Limits on short-range order in an alloy on the garnet lattice

The infinite garnet lattice has sites (0,2,−3), (−1,0,−2), (3,0,−2), (0,−2,−1), (2,−3,0), (−2,−1,0), (2,1,0), (−2,3,0), (0,2,1), (−3,0,2), (1,0,2), (0,−2,3), repeated with periods (4,4,4), (4,−4,4) and (−4,4,4), with metric R² = x² + y² + z². A fraction θ of the sites hold solute atoms (n = 1), and the rest host atoms (n = 0). Each symmetry class of pairs has a mean P = ⟨nᵢnⱼ⟩ and a Warren–Cowley parameter α = (P − θ²)/(θ − θ²).

class | R² | example | pairs per site
1 | 6 | (2,1,0) to (0,2,1) | 2
2 | 14 | (−2,−1,0) to (0,2,1) | 4
3 | 16 | (2,−3,0) to (2,1,0) | 1
4 | 20 | (−2,−1,0) to (2,1,0), ends share no class-1 neighbours | 2

Bound α₄ from both sides, over all arrangements with (θ, α₁, α₂, α₃) = (1/5, 0.4, −0.05, −0.15), (1/4, −0.25, −0.2, 0.05) or (1/4, −0.3, −0.25, 0.4).

An inequality that holds in every state of a small cluster can be averaged over all the cluster's symmetry images. That makes it a linear constraint on the moments (θ, P₁, P₂, P₃, P₄) in any configuration, periodic or not. Below, a, b, c, … are the values on a cluster's sites, in order, and brackets give the classes of their pairs. Coexisting domains of periodic structures attain any weighted mean of their moments.

For (1/5, 0.4, −0.05, −0.15), P = (1 + 4α)/25.
Trivially P₁ ≥ 0, so α₁ ≥ −1/4. Let I be solute atoms only at (0,2,−7), (0,−2,−5), (3,0,−2), (5,4,−2), (0,2,1), (0,−2,3), (4,2,3), (4,−2,5), (2,1,8), (−2,3,8), (0,−2,11), (0,2,13), with periods (8,0,0), (0,8,0), (4,4,20) (60-site cell, space group I4₁22), with moments (1/5, 0, 0, 0, 1/15). Pure I attains it.
On the pair a (2,1,0), b (0,2,1) [in class 1], L₁ = ⟨b(1−a)⟩ = θ − P₁ ≥ 0.
P₁ = θ − L₁ ≤ 1/5, so α₁ ≤ 1. Let II be the pure host, with moments (0, 0, 0, 0, 0). Let III be the pure solute, with moments (1, 1, 1, 1, 1). The mixture (4/5) II + (1/5) III attains it.

Now fix α₁ = 0.4, so that P₁ = 13/125.
Trivially P₂ ≥ 0, so α₂ ≥ −1/4. Let IV be solute atoms only at (−1,0,−2), (0,−2,−1), (−2,−1,0), (2,5,0), (5,0,2), (0,2,5), with periods (4,4,4), (4,−4,4), (−4,4,4) (12-site cell, space group I4₁32), with moments (1/2, 1/2, 0, 0, 0). The mixture (39/125) II + (12/25) I + (26/125) IV attains it.
On the triangle a (−2,−1,0), b (0,2,1), c (1,0,2) [bc in class 1; ab, ac in 2], the integer N = b+c−a has ⟨N⟩ = θ and ⟨N²⟩ = 3θ + 2P₁ − 4P₂, so N(N−1) ≥ 0 gives L₂ = θ + P₁ − 2P₂ ≥ 0.
P₂ = (θ + P₁ − L₂)/2 ≤ 19/125, so α₂ ≤ 7/10. Let V be solute atoms only at (−1,0,−10), (2,1,−8), (5,0,−6), (3,4,−6), (2,−1,−4), (−2,5,−4), (0,2,−3), (0,−2,−1), (2,1,0), (−2,3,0), (5,0,2), (3,4,2), (2,−1,4), (−2,5,4), (−1,0,6), (1,4,6), (2,1,8), (−2,3,8), (5,0,10), (2,−1,12), with periods (8,0,0), (0,8,0), (4,4,20) (60-site cell, space group I2₁2₁2₁), with moments (1/3, 0, 1/6, 0, 0). The mixture (76/125) II + (36/125) V + (13/125) III attains it.

Now fix α₂ = −0.05, so that P₁ = 13/125 and P₂ = 4/125.
Trivially P₃ ≥ 0, so α₃ ≥ −1/4. Let VI be solute atoms only at (3,0,−2), (−2,−1,0), (2,1,0), (5,0,2), (0,−2,3), (0,2,5), with periods (4,4,4), (4,−4,4), (−4,4,4) (12-site cell, space group R-3c), with moments (1/2, 1/4, 1/4, 0, 1/2). The mixture (51/125) II + (8/25) I + (16/125) VI + (18/125) IV attains it.
On (2,−3,0), (2,1,0), (1,0,2) [bc in 1; ac in 2; ab in 3], (a−b+c)(a−b+c−1) ≥ 0 gives L₃ = θ − P₁ + P₂ − P₃ ≥ 0.
P₃ = θ − P₁ + P₂ − L₃ ≤ 16/125, so α₃ ≤ 11/20. Let VII be solute atoms only where z ≡ 1 mod 2 (12-site cell, space group I4₁/acd), with moments (1/3, 0, 0, 1/3, 1/3). Let VIII be solute atoms only where y ≡ 2, 3 mod 4 (12-site cell, space group Iba2), with moments (1/2, 1/6, 1/6, 1/2, 1/3). The mixture (71/125) II + (12/125) VII + (24/125) VIII + (18/125) IV attains it.

Now fix α₃ = −0.15, so that P₁ = 13/125, P₂ = 4/125 and P₃ = 2/125.
Trivially P₄ ≥ 0, so α₄ ≥ −1/4. Let IX be solute atoms only at (3,0,−2), (0,2,1), (1,0,2), with periods (4,4,4), (4,−4,4), (−4,4,4) (12-site cell, space group C2), with moments (1/4, 1/12, 0, 0, 0). Let X be solute atoms only where y − z ≡ 1 mod 4 (12-site cell, space group Fdd2), with moments (1/3, 1/12, 1/12, 1/3, 0). The mixture (111/250) II + (21/125) IX + (21/125) V + (6/125) X + (43/250) IV attains it.
On (−2,−1,0), (2,1,0), (1,0,2) [bc in 1; ac in 2; ab in 4], (a−b+c)(a−b+c−1) ≥ 0 gives L₄ = θ − P₁ + P₂ − P₄ ≥ 0.
P₄ = θ − P₁ + P₂ − L₄ ≤ 16/125, so α₄ ≤ 11/20. Let XI be solute atoms only at (−2,−1,0), (2,1,0), with periods (4,4,4), (4,−4,4), (−4,4,4) (12-site cell, space group Fddd), with moments (1/6, 0, 0, 0, 1/6). The mixture (49/125) II + (36/125) XI + (6/125) VII + (16/125) VI + (18/125) IV attains it. These bounds on α₄ span 64% of a lone pair's range, −1/4 to 1.

For (1/4, −0.25, −0.2, 0.05), P = (1 + 3α)/16, so P₁ = 1/64, P₂ = 1/40 and P₃ = 23/320.
On the octahedron a (−1,0,−2), b (0,−2,−1), c (−2,−1,0), d (2,1,0), e (0,2,1), f (1,0,2) [ab, ac, bc, de, df, ef in 1; ad, ae, bd, bf, ce, cf in 2; af, be, cd in 4], N = a+b+c+d+e+f has ⟨N⟩ = 6θ and ⟨N²⟩ = 6θ + 12P₁ + 12P₂ + 6P₄, so (N−1)(N−2) ≥ 0 gives L₅ = 1 − 6θ + 6P₁ + 6P₂ + 3P₄ ≥ 0.
P₄ = (6θ + L₅ − 1 − 6P₁ − 6P₂)/3 ≥ 41/480, so α₄ ≥ 11/90. Let XII be solute atoms only where x + y ≡ 5, 7 mod 8 (12-site cell, space group I4₁22), with moments (1/3, 1/6, 0, 0, 0). The mixture (5/8) I + (21/160) VII + (69/640) V + (27/320) X + (33/640) XII attains it.
On a (3,0,−2), b (0,−2,−1), c (4,2,−1), d (2,−3,0), e (6,−1,0), f (2,1,0), g (4,−2,1), k (0,2,1), l (3,−4,2), m (1,0,2), o (5,0,2), p (0,−2,3), r (4,2,3), s (2,−1,4), add these lines, whose means follow the arrows:
  2k + e + l − 2(d + o) − 4(f + m) → −8θ
  4(fk + fm + km) + 3(ac + bd + dg + go + or + ps) + 2(af + cf + mp + ms) + dl + eg + eo + gl → 42P₁
  2(ab + ad + dm + fg + fo + gm + os + rs) − (ae + ce + co + dp + lp + ls) − 2(ag + gs) → 6P₂
  5(df + mo) + bp + cr → 12P₃
  −(ef + lm) − 2(ao + cg + ds + gp) − 3(bk + kr) → −16P₄
  ck + kp − (de + lo) → 0, in a further class 4′, with R² = 20
  cd + op − (dk + ko) → 0, in a further class 6, with R² = 30
Over 2¹⁴ states the least sum is −4, so L₆ = 2 − 4θ + 21P₁ + 3P₂ + 6P₃ − 8P₄ ≥ 0.
P₄ = (2 − 4θ + 21P₁ + 3P₂ + 6P₃ − L₆)/8 ≤ 587/2560, so α₄ ≤ 427/480. Let XIII be solute atoms only at (−1,0,−2), (−2,3,0), (2,5,0), (1,0,2), (2,3,4), (−2,5,4), with periods (8,0,0), (0,8,0), (0,0,8) (24-site cell, space group P2/c), with moments (1/4, 0, 1/24, 0, 1/8). Let XIV be solute atoms only at (2,3,−4), (3,0,−2), (−2,−1,0), (2,5,0), (0,2,1), (4,2,3), (2,−1,4), (−2,5,4), (1,4,6), (2,1,8), with periods (8,0,0), (0,8,0), (4,4,12) (36-site cell, space group P-1), with moments (5/18, 0, 5/72, 0, 1/8). Let XV be solute atoms only where x + y ≡ 1, 7 mod 8 (12-site cell, space group C2/c), with moments (1/3, 1/12, 1/12, 0, 1/3). The mixture (139/320) XI + (11/160) XIII + (3/32) XIV + (69/320) VII + (3/16) XV only reaches 79/90. These bounds on α₄ span 58% of a lone pair's range, −1/3 to 1. They rule out α₄ = 0.

For (1/4, −0.3, −0.25, 0.4), P = (1 + 3α)/16, so P₁ = 1/160, P₂ = 1/64 and P₃ = 11/80.
P₄ = (6θ + L₅ − 1 − 6P₁ − 6P₂)/3 ≥ 59/480, so α₄ ≥ 29/90. Let XVI be solute atoms only where z ≡ 1 mod 4 (12-site cell, space group I-4c2), with moments (1/6, 0, 0, 1/6, 0). The mixture (1/8) XVI + (15/32) I + (11/40) VII + (9/160) V + (3/40) X attains it.
On a (−1,0,−2), b (−2,−1,0), c (2,1,0), d (0,2,1), e (1,0,2) [ab, cd, ce, de in 1; ac, ad, bd, be in 2; ae, bc in 4], N = c+d+e−a−b has ⟨N⟩ = θ and ⟨N²⟩ = 5θ + 8P₁ − 8P₂ − 4P₄, so N(N−1) ≥ 0 gives L₇ = θ + 2P₁ − 2P₂ − P₄ ≥ 0.
P₄ = θ + 2P₁ − 2P₂ − L₇ ≤ 37/160, so α₄ ≤ 9/10. The mixture (3/160) II + (39/80) XI + (33/80) VII + (9/160) V + (1/40) VI attains it. These bounds on α₄ span 43% of a lone pair's range, −1/3 to 1. They rule out α₄ = 0.

The searches whose results were kept took 0.5 s, with candidate clusters and inequalities already listed.